Bazley against Temple for (K⁻, π⁻, ⁷Li)

With rounded mass ratios and Coulomb forces alone, (K⁻, π⁻, ⁷Li) has masses 7/2, 1 and 47 and charges −1, −1 and 3. In the 3D continuum (ħ = 1),
H = p₁²/7 + p₂²/2 + p₃²/94 + 1/r₁₂ − 3/r₁₃ − 3/r₂₃.
E is the bottom of the spectrum at zero total momentum.

Final and intermediate bounds are rounded outwards (lower ones down, upper ones up), with the masses around a fixed centre rounded up. Gaps come from the printed bounds.

1. Bazley's projection. Since p₃² = (p₁ + p₂)² = 3p₁²/4 − 3p₂² + 4((1/4)p₁ + p₂)², the kinetic energy is at least that of masses 3.32 and 1.07 around a fixed centre. Without 1/r₁₂ the ground state is exp(−9.96r₁₃ − 3.21r₂₃), at −14.94 − 4.815 = −19.755, and the next level is 3.61125 higher. That alone gives E ≥ −19.755. The bare ground state has ⟨r₁₂⟩ = 3/19.92 + 3/6.42 − (3·9.96² + 7·9.96·3.21 + 3·3.21²)/(2·13.17³) ≤ 0.4970, so by Cauchy–Schwarz 1/r₁₂ is at least 1/0.4970 times its projector. That lifts this one state and leaves the next level where it is.
E ≥ −19.755 + min(1/0.4970, 3.61125) ≥ −17.743. It also shows that H's second level is at least −16.144.

2. Unscreened exponents. For ψ = exp(−9.77r₁₃ − 2.94r₂₃),
Hψ/ψ = −5017997/263200 − 23/(32900r₁₃) + 3/(1175r₂₃) + 1/r₁₂ − (143619/235000)·cos θ, with θ the angle at 3.
1/r₁₃ has mean and standard deviation 9.77, and 1/r₂₃ has 2.94; cos θ has mean 0 and variance 1/3. These are independent. Particle 2's cloud has the potential 1/r − (2.94 + 1/r)e^(−5.88r), and ⟨1/r₁₂²⟩ = ∫k dk/((1 + k²/381.8116)(1 + k²/34.5744))².
⟨1/r₁₂⟩ = 9.77·2.94·(9.77² + 3·9.77·2.94 + 2.94²)/12.71³ ≈ 2.661771
⟨1/r₁₂²⟩ = 2·28.7238²·104.0965/86.8093² − 8·28.7238⁴·ln(9.77/2.94)/86.8093³ ≈ 12.79687, so Var(1/r₁₂) ≈ 5.7118
⟨1/(r₁₂r₁₃)⟩ = 9.77²·2.94·15.65/12.71² ≈ 27.18690, so their covariance is about 1.1814
⟨1/(r₁₂r₂₃)⟩ = 2.94²·9.77·22.48/12.71² ≈ 11.75153, so their covariance is about 3.9259
⟨cos θ/r₁₂⟩ = 28.7238²/12.71³ ≈ 0.40183
H's mean is −5017997/263200 − (23/32900)·9.77 + (3/1175)·2.94 + 2.661771, between −16.403 and −16.402, so E ≤ −16.402. Its variance, about ((23/32900)·9.77)² + ((3/1175)·2.94)² + (143619/235000)²/3 + 5.7118 − (23/16450)·1.1814 + (6/1175)·3.9259 − (143619/117500)·0.40183, is at most 5.364.
Temple's inequality, mean − variance/(second level − mean), gives E ≥ −16.403 − 5.364/(16.402 − 16.144) ≥ −37.194.

3. Screened exponents. For ψ = exp(−9.7r₁₃ − 2r₂₃),
Hψ/ψ = −1084709/65800 − 73/(3290r₁₃) − 45/(47r₂₃) + 1/r₁₂ − (97/235)·cos θ.
1/r₁₃ has mean and standard deviation 9.7, and 1/r₂₃ has 2.
⟨1/r₁₂⟩ = 9.7·2·(9.7² + 3·9.7·2 + 2²)/11.7³ ≈ 1.8931078
⟨1/r₁₂²⟩ = 2·19.4²·98.09/90.09² − 8·19.4⁴·ln(9.7/2)/90.09³ ≈ 6.6500896, so Var(1/r₁₂) ≈ 3.0662
⟨1/(r₁₂r₁₃)⟩ = 9.7²·2·13.7/11.7² ≈ 18.833121, so their covariance is about 0.46998
⟨1/(r₁₂r₂₃)⟩ = 2²·9.7·21.4/11.7² ≈ 6.0656001, so their covariance is about 2.2794
⟨cos θ/r₁₂⟩ = 19.4²/11.7³ ≈ 0.23499
H's mean is −1084709/65800 − (73/3290)·9.7 − (45/47)·2 + 1.8931078, between −16.722 and −16.721, so E ≤ −16.721. Its variance, about ((73/3290)·9.7)² + ((45/47)·2)² + (97/235)²/3 + 3.0662 − (73/1645)·0.46998 − (90/47)·2.2794 − (194/235)·0.23499, is at most 2.257.
Temple's inequality gives E ≥ −16.722 − 2.257/(16.721 − 16.144) ≥ −20.634.

4. Retuned exponents, aimed at Temple's bound. For ψ = exp(−9.76r₁₃ − 2.1r₂₃),
Hψ/ψ = −3469618/205625 − 31/(8225r₁₃) − 201/(235r₂₃) + 1/r₁₂ − (2562/5875)·cos θ.
1/r₁₃ has mean and standard deviation 9.76, and 1/r₂₃ has 2.1.
⟨1/r₁₂⟩ = 9.76·2.1·(9.76² + 3·9.76·2.1 + 2.1²)/11.86³ ≈ 1.979978
⟨1/r₁₂²⟩ = 2·20.496²·99.6676/90.8476² − 8·20.496⁴·ln(9.76/2.1)/90.8476³ ≈ 7.253215, so Var(1/r₁₂) ≈ 3.33290
⟨1/(r₁₂r₁₃)⟩ = 9.76²·2.1·13.96/11.86² ≈ 19.85340, so their covariance is about 0.528815
⟨1/(r₁₂r₂₃)⟩ = 2.1²·9.76·21.62/11.86² ≈ 6.615683, so their covariance is about 2.45773
⟨cos θ/r₁₂⟩ = 20.496²/11.86³ ≈ 0.251816
H's mean is −3469618/205625 − (31/8225)·9.76 − (201/235)·2.1 + 1.979978, between −16.727 and −16.726, so E ≤ −16.726. Its variance, about ((31/8225)·9.76)² + ((201/235)·2.1)² + (2562/5875)²/3 + 3.33290 − (62/8225)·0.528815 − (402/235)·2.45773 − (5124/5875)·0.251816, is at most 2.196.
Temple's inequality gives E ≥ −16.727 − 2.196/(16.726 − 16.144) ≥ −20.501.

Result: −17.743 ≤ E ≤ −16.726. Relative to the trial state's total binding, 16.726, the gaps are 18.1% (no repulsion), 6.1% (Bazley), 122% (Temple, unscreened exponents), 23.4% (Temple, screened exponents) and 22.6% (Temple, retuned exponents). A large basis gives −16.744 (uncertified), 0.999 above the lower bound and 0.018 below the upper. By Eckart's inequality, the ground state's weight in exp(−9.76r₁₃ − 2.1r₂₃) is at least (16.726 − 16.144)/(17.743 − 16.144) ≥ 0.36.